Adsorbed layer on the checkerboard lattice, with V₁, V₂, V₃, V₄ and V₅

The infinite checkerboard lattice consists of the integer points (x, y) with x + y odd, with metric R² = x² + y². Only symmetries that also keep the grid of points with x and y both even count. Each site has an occupation n = 0 or 1, and H = Σ V nᵢnⱼ, counting each pair once, with couplings labelled by symmetry class. The particles model adatoms on the bridge sites of an fcc(100) face, ignoring any lower symmetry of the substrate.

class | R² | example | pairs per site
1 | 2 | (1,0) to (0,1) | 2
2 | 4 | (−1,0) to (1,0) | 1
3 | 8 | (−1,0) to (1,2) | 2
4 | 10 | (3,0) to (0,1) | 4
5 | 16 | (−3,0) to (1,0) | 1

Bound the least energy per site E₀ at each coverage θ from 0 to 1/2, for (V₁, V₂, V₃, V₄, V₅) = (−6, 5, −1, 3, 1), (5, 2, 1, 2, 1), (8, 2, 4, 1, 1) and (10, −1, 1, 1, 1).

With spatial averages θ = ⟨n⟩ and P = ⟨nᵢnⱼ⟩, the energy per site is E = 2V₁P₁ + V₂P₂ + 2V₃P₃ + 4V₄P₄ + V₅P₅. An inequality that holds in every state of a small cluster can be averaged over all the cluster's symmetry images. That makes it a linear constraint on these moments in any configuration, periodic or not. Below, a, b, c, … are the values on a cluster's sites, in order, and brackets give the classes of their pairs. Coexisting domains of two structures attain the chord between their points (θ, E). Kanamori's method proves a chord to be E₀ by writing E minus the chord as a sum of nonnegative terms.

For (−6, 5, −1, 3, 1), E = −12P₁ + 5P₂ − 2P₃ + 12P₄ + P₅. A search of periodic cells suggests these structures, with moments (θ, P₁, P₂, P₃, P₄, P₅):
I: the empty lattice; (0, 0, 0, 0, 0, 0); E = 0
II: particles only where x − y ≡ 0 mod 3 (6-site cell); (1/3, 1/6, 0, 1/6, 0, 0); E = −7/3
III: particles only where x − y ≡ 1, 3 mod 8 (8-site cell); (1/2, 3/8, 1/4, 1/4, 1/8, 0); E = −9/4

On the right triangle a (−1,0), b (3,0), c (1,2) [ac, bc in class 3; ab in 5], the integer N = a+b−c has ⟨N⟩ = θ and ⟨N²⟩ = 3θ − 4P₃ + 2P₅, so N(N−1) ≥ 0 gives L₁ = θ − 2P₃ + P₅ ≥ 0.
On the 4-site cluster a (0,−1), b (1,0), c (3,0), d (0,1) [ab, bd in 1; ad, bc in 2; ac, cd in 4], N = a−b+c+d has ⟨N⟩ = 2θ and ⟨N²⟩ = 4θ − 4P₁ + 4P₄, so N(N−1) ≥ 0 gives L₂ = θ − 2P₁ + 2P₄ ≥ 0.
Chord I–II is exact, as E + 7θ = L₁ + 6L₂ + 5P₂ ≥ 0.
On (−1,0), (1,0), (0,1) [ac, bc in 1; ab in 2], (a+b−c)(a+b−c−1) ≥ 0 gives L₃ = θ − 2P₁ + P₂ ≥ 0.
On (0,−1), (3,0), (0,1) [ac in 2; ab, bc in 4], (a+b+c−1)(a+b+c−2) ≥ 0 gives L₄ = 1 − 3θ + P₂ + 2P₄ ≥ 0.
Chord II–III is exact, as E − ((1/2)θ − 5/2) = L₁ + (7/2)L₂ + (5/2)L₃ + (5/2)L₄ ≥ 0.

So at chemical potential μ the ground state has θ = 1/3 for −7 < μ < 1/2. A linear program at fixed θ also bounds E₀, starting from the range that the one-site moment leaves each term alone (Fréchet's inequalities). The table gives its bound at the θ of II and III as larger clusters are admitted, and the worst gap there, relative to the 13/4 by which III beats a random arrangement with the same θ, which has E = 1.

θ | 1/3 | 1/2 | gap
each term alone (Fréchet) | −14/3 | −7 | 146%
plus L on ≤ 3 sites | −8/3 | −4 | 54%
plus L on ≤ 4 sites | −7/3 | −9/4 | 0

For (5, 2, 1, 2, 1), E = 10P₁ + 2P₂ + 2P₃ + 8P₄ + P₅. The candidates are:
I: θ = 0, E = 0
IV: particles only where y ≡ 1 mod 6 (6-site cell); (1/6, 0, 0, 0, 0, 0); E = 0
V: particles only where y ≡ 1 mod 4 (4-site cell); (1/4, 0, 0, 0, 0, 1/4); E = 1/4
VI: particles only where y ≡ 1, 3 mod 6 (6-site cell); (1/3, 0, 1/6, 1/6, 0, 1/6); E = 5/6
VII: particles only where x ≡ 1 mod 2 (2-site cell); (1/2, 0, 1/2, 1/2, 0, 1/2); E = 5/2

Chord I–IV is exact, as E = 10P₁ + 2P₂ + 2P₃ + 8P₄ + P₅ ≥ 0.
On a (2,−1), b (−1,0), c (1,0), d (3,0), e (0,1), f (2,1), g (−1,2), k (1,2), l (0,3) [ac, ad, be, ce, cf, df, eg, ek, fk, gl, kl in 1; af, bc, cd, el, gk in 2; bg, ck, ef in a further class 2′, with R² = 4; ae, bk, cg, dk, fl in 3; ab, ak, bf, bl, cl, de, fg in 4; bd in 5; ag, dl in a further class 6, with R² = 18; al, dg in a further class 7, with R² = 20], N = a+2b+c+d+e+f−g+k+l has ⟨N⟩ = 8θ and ⟨N²⟩ = 12θ + 16P₁ + 8P₂ + 8P₃ + 16P₄ + 4P₅, so (N−1)(N−2) ≥ 0 gives L₅ = 1 − 6θ + 8P₁ + 4P₂ + 4P₃ + 8P₄ + 2P₅ ≥ 0.
Chord IV–V is exact, as E − (3θ − 1/2) = (1/2)L₅ + 6P₁ + 4P₄ ≥ 0.
On the square a (0,−1), b (−1,0), c (1,0), d (0,1) [ab, ac, bd, cd in 1; ad, bc in 2], N = a+b+c+d has ⟨N⟩ = 4θ and ⟨N²⟩ = 4θ + 8P₁ + 4P₂, so (N−1)(N−2) ≥ 0 gives L₆ = 1 − 4θ + 4P₁ + 2P₂ ≥ 0.
On a (0,−1), b (−1,0), c (3,0), d (0,1), e (1,2) [ab, bd, de in 1; ad in 2; be, ce in 3; ac, ae, cd in 4; bc in 5], N = a+b+c+d+e has ⟨N⟩ = 5θ and ⟨N²⟩ = 5θ + 6P₁ + 2P₂ + 4P₃ + 6P₄ + 2P₅, so (N−1)(N−2) ≥ 0 gives L₇ = 1 − 5θ + 3P₁ + P₂ + 2P₃ + 3P₄ + P₅ ≥ 0.
Chord V–VI is exact, as E − (7θ − 3/2) = (1/2)L₆ + L₇ + 5P₁ + 5P₄ ≥ 0.
On a (2,−1), b (−1,0), c (0,1), d (1,2) [bc, cd in 1; ac, bd in 3; ab, ad in 4], N = a+b+c+d has ⟨N⟩ = 4θ and ⟨N²⟩ = 4θ + 4P₁ + 4P₃ + 4P₄, so (N−1)(N−2) ≥ 0 gives L₈ = 1 − 4θ + 2P₁ + 2P₃ + 2P₄ ≥ 0.
On a (0,−1), b (−3,0), c (1,0), d (0,1) [ac, cd in 1; ad in 2; ab, bd in 4; bc in 5], N = a+b+c+d has ⟨N⟩ = 4θ and ⟨N²⟩ = 4θ + 4P₁ + 2P₂ + 4P₄ + 2P₅, so (N−1)(N−2) ≥ 0 gives L₉ = 1 − 4θ + 2P₁ + P₂ + 2P₄ + P₅ ≥ 0.
Chord VI–VII is exact, as E − (10θ − 5/2) = (1/2)L₆ + L₈ + L₉ + 4P₁ + 4P₄ ≥ 0.
So θ = 1/6 for 0 < μ < 3, θ = 1/4 for 3 < μ < 7 and θ = 1/3 for 7 < μ < 10. At θ = 1/2 the linear program's bound, with Fréchet's inequalities always kept, drops from 5/2 to 2 without L₈. No other single L matters there.

For (8, 2, 4, 1, 1), E = 16P₁ + 2P₂ + 8P₃ + 4P₄ + P₅. The candidates are:
I: θ = 0, E = 0
IV: θ = 1/6, E = 0
V: θ = 1/4, E = 1/4
VIII: particles only where y ≡ 0 mod 3 (6-site cell); (1/3, 0, 1/6, 0, 1/6, 1/6); E = 7/6
IX: particles only where y ≡ 0, 3, 5 mod 8 (8-site cell); (3/8, 0, 1/4, 1/8, 1/8, 1/8); E = 17/8
VII: θ = 1/2, E = 11/2

Chord I–IV is exact, as E = 16P₁ + 2P₂ + 8P₃ + 4P₄ + P₅ ≥ 0.
Chord IV–V is exact, as E − (3θ − 1/2) = (1/2)L₅ + 12P₁ + 6P₃ ≥ 0.
On a (0,−1), b (−1,0), c (3,0), d (2,1), e (1,2) [ab, cd, de in 1; ad, be, ce in 3; ac, ae, bd in 4; bc in 5], N = a+b+c+d+e has ⟨N⟩ = 5θ and ⟨N²⟩ = 5θ + 6P₁ + 6P₃ + 6P₄ + 2P₅, so (N−1)(N−2) ≥ 0 gives L₁₀ = 1 − 5θ + 3P₁ + 3P₃ + 3P₄ + P₅ ≥ 0.
Chord V–VIII is exact, as E − (11θ − 5/2) = L₆ + (1/2)L₈ + L₁₀ + 8P₁ + 4P₃ ≥ 0.
On (0,−1), (1,0), (2,1) [ab, bc in 1; ac in 3], (a+b+c−1)(a+b+c−2) ≥ 0 gives L₁₁ = 1 − 3θ + 2P₁ + P₃ ≥ 0.
Chord VIII–IX is exact, as E − (23θ − 13/2) = L₆ + (1/2)L₈ + L₁₀ + 4L₁₁ ≥ 0.
On a (1,−2), b (0,−1), c (2,−1), d (−1,0), e (3,0), f (0,1), g (2,1), k (1,2), add these lines, whose means follow the arrows:
  −4(a + b + c + f + g + k) − 6(d + e) → −36θ
  3(bd + ce + df + eg) + 2(ab + ac + fk + gk) → 20P₁
  2(bf + cg) → 4P₂
  2(ad + ae + dk + ek) + bg + cf → 10P₃
  af + ag + be + bk + cd + ck + dg + ef → 8P₄
  2de → 2P₅
Over 2⁸ states the least sum is −10, so L₁₂ = 5 − 18θ + 10P₁ + 2P₂ + 5P₃ + 4P₄ + P₅ ≥ 0.
Chord IX–VII is exact, as E − (27θ − 8) = 3L₁₁ + L₁₂ ≥ 0.
So θ = 1/6 for 0 < μ < 3, θ = 1/4 for 3 < μ < 11, θ = 1/3 for 11 < μ < 23 and θ = 3/8 for 23 < μ < 27. At θ = 1/3 the linear program's bound drops from 7/6 to 1 without L₆, 10/9 without L₈ and 1 without L₁₀. No other single L matters there.

For (10, −1, 1, 1, 1), E = 20P₁ − P₂ + 2P₃ + 4P₄ + P₅. The candidates are:
I: θ = 0, E = 0
X: particles only at (0,−1), (0,1), with periods (4,0), (2,6) (12-site cell); (1/6, 0, 1/12, 0, 0, 0); E = −1/12
XI: particles only where y ≡ 0 mod 4 (4-site cell); (1/4, 0, 1/4, 0, 0, 1/4); E = 0
XII: particles only at (0,−1), (0,1), (0,3), (0,5), with periods (4,0), (2,6) (12-site cell); (1/3, 0, 1/4, 1/6, 0, 1/6); E = 1/4
VII: θ = 1/2, E = 1

On (−1,0), (1,0), (3,0) [ab, bc in 2; ac in 5], (a−b+c)(a−b+c−1) ≥ 0 gives L₁₃ = θ − 2P₂ + P₅ ≥ 0.
Chord I–X is exact, as E + (1/2)θ = (1/2)L₁₃ + 20P₁ + 2P₃ + 4P₄ + (1/2)P₅ ≥ 0.
On a (0,−1), b (2,−1), c (−1,0), d (3,0), e (2,1), f (−1,2), g (1,2), k (0,3), add:
  −(a + c + d + e + g + k) → −6θ
  ac + bd + de + eg + fk + gk → 6P₁
  ae + cg + dg + ek → 4P₃
  ad + af + ag + bc + bg + ce + ck + ef → 8P₄
  ak + cd → 2P₅
  dk − bf → 0, in class 6
Over 2⁸ states the least sum is −1, so L₁₄ = 1 − 6θ + 6P₁ + 4P₃ + 8P₄ + 2P₅ ≥ 0.
Chord X–XI is exact, as E − (θ − 1/4) = (1/2)L₁₃ + (1/4)L₁₄ + (37/2)P₁ + P₃ + 2P₄ ≥ 0.
Chord XI–XII is exact, as E − (3θ − 3/4) = (1/4)L₈ + (1/2)L₁₀ + (1/2)L₁₃ + 18P₁ + 2P₄ ≥ 0.
On the parallelogram a (0,−1), b (−1,0), c (3,0), d (2,1) [ab, cd in 1; ad in 3; ac, bd in 4; bc in 5], N = a+b+c+d has ⟨N⟩ = 4θ and ⟨N²⟩ = 4θ + 4P₁ + 2P₃ + 4P₄ + 2P₅, so (N−1)(N−2) ≥ 0 gives L₁₅ = 1 − 4θ + 2P₁ + P₃ + 2P₄ + P₅ ≥ 0.
Chord XII–VII is exact, as E − ((9/2)θ − 5/4) = (3/4)L₈ + (1/2)L₁₃ + (1/2)L₁₅ + (35/2)P₁ + (3/2)P₄ ≥ 0.
So θ = 1/6 for −1/2 < μ < 1, θ = 1/4 for 1 < μ < 3 and θ = 1/3 for 3 < μ < 9/2.

The searches whose results were kept took 0.4 s, with candidate clusters and inequalities already listed.